The order of 2 forms of CNO⁻, by two-sided energy bounds

A. Fulminate, CNO⁻, is linear, in the order C–N–O along z. It has C–N = 1.19 Å and N–O = 1.25 Å. Its state is the lowest ¹A₁ in C₂v, from 6σ² 1π⁴ 7σ² 2π⁴.
B. Cyanate, NCO⁻, is linear, in the order N–C–O along z. It has N–C = 1.19 Å and C–O = 1.23 Å. Its state is the lowest ¹A₁ in C₂v, from 6σ² 1π⁴ 7σ² 2π⁴.

At each geometry Ĥ is the Coulomb Hamiltonian of 12 electrons (10 more are frozen) in 10 orbitals: the highest occupied orbitals of restricted Hartree–Fock in aug-cc-pVDZ, and the virtual combinations that complete the STO-3G space by largest overlap. Its rounded integrals define a finite-basis problem, not the continuum one. Bound the energy differences, in mEh, from k Lanczos steps on each Hartree–Fock (HF) determinant. Bounds are rounded outwards. Widths are taken from the printed bounds; other table entries, intermediate steps and diagnostics use unrounded values.

As exceptions, Ritz differences, bounds on differences and percentages based on them come from bounds that are already rounded. The percentage after “at least” is rounded down.

Count each spectrum from its own HF energy (−167.115 Eh for A), so that the first Lanczos element is a₁ = 0. Later diagonal elements are a_k, and off-diagonal ones b_k. β is the second level rounded down, proved by an untimed Cholesky factorization of the whole matrix with its lowest state lifted. Percentages are the largest uncertified weights of excitations.
form | HF energy | states | second level | β | largest part of b₁² | b₁ | a₂ | b₂
A | 0 | 3588 | 92% 2π → 3π | 221 | 25% 2π² → 3π² | 446.56 | 1876.95 | 926.55
B | −120.55954 | 3588 | 92% 2π → 3π | 265 | 30% 2π² → 3π² | 440.01 | 2002.93 | 981.35

The lowest Ritz value U is an upper bound, and Temple's U − σ²/(β − U) a lower one. Lehmann's, the best from the same moments, is the lowest level after adding the diagonal element that makes β an eigenvalue. Take k = 2. For B, U = 2002.93/2 − √(2002.93²/4 + 440.01²) ≈ −92.40, with the residual σ = 981.35×92.40/√(440.01² + 92.40²) = 201.68, so Temple gives −92.40 − 201.68²/357.40 ≈ −206.3. Lehmann's extra element is 265 + 981.35²/(2002.93 − 265 + 440.01²/265) = 655.1, which gives −185.7. For A, U = 1876.95/2 − √(1876.95²/4 + 446.56²) ≈ −100.83, with the residual σ = 926.55×100.83/√(446.56² + 100.83²) = 204.07, so Temple gives −100.83 − 204.07²/321.83 ≈ −230.3. Lehmann's extra element is 221 + 926.55²/(1876.95 − 221 + 446.56²/221) = 556.6, which gives −207.6.

To enclose the difference between A and B (uncertified, 109.2), start from that of the HF energies, add a bound on the first one's correlation energy, and subtract the opposite bound on the second's. The correlation energies shown use Lehmann's bound:
k | ms | correlation, B | correlation, A | Ritz difference (no bound) | Temple | Lehmann | width/difference
1 | 17 | [−730.7, 0] | [−902.4, 0] | 120.6 | [−781.9, 851.3] | [−781.9, 851.3] | 15
2 | 33 | [−185.7, −92.4] | [−207.6, −100.8] | 112.2 | [−17.4, 226.1] | [5.3, 205.5] | 1.8
3 | 50 | [−128.3, −105.3] | [−141.2, −115.6] | 110.26 | [74.3, 142.8] | [84.6, 133.3] | 0.45
4 | 67 | [−115.9, −108.5] | [−128.1, −119.2] | 109.86 | [94.9, 121.6] | [100.9, 117.3] | 0.15
6 | 99 | [−111.2, −110.0] | [−122.7, −121.0] | 109.56 | [105.8, 111.9] | [107.8, 110.8] | 0.027
8 | 130 | [−110.50, −110.28] | [−121.91, −121.46] | 109.38 | [108.10, 109.82] | [108.92, 109.60] | 0.0062
10 | 170 | [−110.370, −110.328] | [−121.73, −121.61] | 109.28 | [108.977, 109.364] | [109.157, 109.320] | 0.0015

Against the uncertified −110.34 and −121.65, the printed upper bounds at k = 4 are off by 1.84 and 2.45, which cancel to 0.61 in their difference. In the enclosure they add, along with Lehmann's 5.56 and 6.45, to 16.3 before its own rounding. The first row to prove that A lies above B is k = 2. Correlation within this space lowers the difference by at least 9.3%.

form | largest weights (uncertified) | correlation, k = 10 | above B | kJ/mol | CCSD(T), kJ/mol
A | 92% RHF and 3.1% 2π² → 3π² | [−121.73, −121.61] | [109.157, 109.320] | [286.59, 287.02] | 281.6
B | 93% RHF and 3.0% 2π² → 3π² | [−110.370, −110.328] | 0 | 0 | 0

No other symmetry of the same spin in this space falls below these bounds. The last column, uncertified, correlates the valence electrons in all of aug-cc-pVDZ. It puts A 1.8% below the middle of its interval.